Quantum free energy of a double well coupled linearly to an oscillator at T = 1

With ħ and Boltzmann's constant 1, H = (p_x² + p_y²)/2 + V on the whole plane, and V = −2x² + (9/2)(−x + y)² + (1/4)x⁴. Bound F = −T ln Z, where Z = tr e^(−H/T).

Bounds are rounded outwards (lower ones down, upper ones up), and the gaps between them come from the printed numbers, unless stated otherwise.

Expanded, V = (1/4)x⁴ + (5/2)x² − 9xy + (9/2)y².

Take a Gaussian state centred at (11/6, 11/6) with covariances [7/30, 1/6; 1/6, 1/3] in position and [2, −4/7; −4/7, 11/7] in momentum. By Wick, ⟨x⁴⟩ ≈ 16.16596, ⟨x²⟩ ≈ 3.594444, ⟨xy⟩ ≈ 3.527778 and ⟨y²⟩ ≈ 3.694444, so ⟨H⟩ ≈ 1.78571 + 4.04149 + 8.98611 − 31.75000 + 16.62500 ≈ −0.31169. The covariances' product has eigenvalues (n + ½)² = (28 − √94)/70, (28 + √94)/70, and those Bose occupations give the entropy S = Σ[(n + 1)ln(n + 1) − n ln n] ≈ 0.66136. Any state has ⟨H⟩ − TS ≥ F (Gibbs–Bogoliubov), so F ≤ −0.9730.

Oscillator states |n,m⟩ of frequencies 4 and 3 about (−13/7, −13/7) have ⟨H⟩ ≈ 0.023438n² + 3.9418n + 3m − 0.45319, whose lowest values are −0.453, 2.547, 3.512, 5.547, 6.512, 7.524. By Peierls's inequality their Boltzmann factors sum to at most Z, so all those with n, m ≤ 17 together give F ≤ −0.5233.

From below, V = (37/8)x² − 9xy + (9/2)y² − 289/64 + P with P = (1/4)(x² − 17/4)² ≥ 0. Dropping P lowers every level, and leaves a harmonic well with floor −289/64, Hessian [37/4, −9; −9, 9] and ω² = (73 − √5185)/8, (73 + √5185)/8. The floor plus Σ T ln(2 sinh(ω/2T)), about −4.515625 − 1.038038 + 2.114465, gives F ≥ −3.4392.

Golden–Thompson, tr e^(A+B) ≤ tr e^A e^B, puts F above its classical value: Z ≤ (T/2π) ∫e^(−V/T). The first factor is 0.159155, and interval arithmetic puts the integral at most 86.532, so F ≥ −2.6227.

Jensen's inequality for paths about their centroid (Feynman–Hibbs) smears V with variance 1/(12T) = 1/12 into (1/4)x⁴ + (21/8)x² − 9xy + (9/2)y² + 113/192. The same formula then bounds Z from below, with an integral of at least 30.85438, so F ≤ −1.5914.

Another split, picked for its gap in a larger basis, is V = (11/2)x² − 9xy + (9/2)y² − 9 + P with P = (1/4)(x² − 6)². Now keep P, and let Π project on the harmonic well's states of few quanta. The levels of ΠHΠ bound F from above. Replacing P by the smaller PΠ(ΠPΠ)⁻¹ΠP (Bazley–Fox) bounds it from below, and changes only finitely many harmonic levels, so the rest sum exactly. Gaps are relative to the estimated mean energy above V's minimum, Δ ≈ 3.71.
quanta | states | F ≥ | F ≤ | gap/Δ | time
1 | 3 | −4.940 | 1.001 | 160% | <0.01 s
2 | 6 | −4.048 | 0.239 | 116% | <0.01 s
4 | 15 | −2.579 | −0.958 | 44% | <0.01 s
6 | 28 | −1.894 | −1.542 | 9.5% | 0.01 s
8 | 45 | −1.756 | −1.680 | 2.0% | 0.02 s
12 | 91 | −1.7251 | −1.7184 | 0.18% | 0.04 s
16 | 153 | −1.72291 | −1.72233 | 0.016% | 0.1 s
22 | 276 | −1.722728 | −1.722713 | 0.00040% | 0.3 s
30 | 496 | −1.7227240 | −1.7227237 | 8.1×10⁻⁶% | 0.9 s
With 91 states the first levels lie in [−0.776, −0.773], [−0.775, −0.772], [0.791, 0.798], [0.824, 0.833], [1.957, 1.966], [2.28, 2.37]. With the first split, 45 states would leave an unrounded gap of 13% of Δ. That split's harmonic bound beats the first row's lower bound.

These are the bounds on F over a range of temperatures, with each simple method's parameters chosen anew.
T | harmonic: F ≥ | classical: F ≥ | 496 states | Gaussian: F ≤ | Peierls: F ≤ | Hibbs: F ≤
2 | −5.960 | −4.120 | [−3.638, −3.637] | −2.251 | −1.248 | −3.616
1 | −3.440 | −2.623 | [−1.723, −1.722] | −0.973 | −0.523 | −1.591
1/2 | −2.474 | −2.599 | [−1.144, −1.143] | −0.777 | −0.459 | −0.511
1/4 | −2.085 | −2.950 | [−0.949, −0.948] | −0.761 | −0.460 | 1.180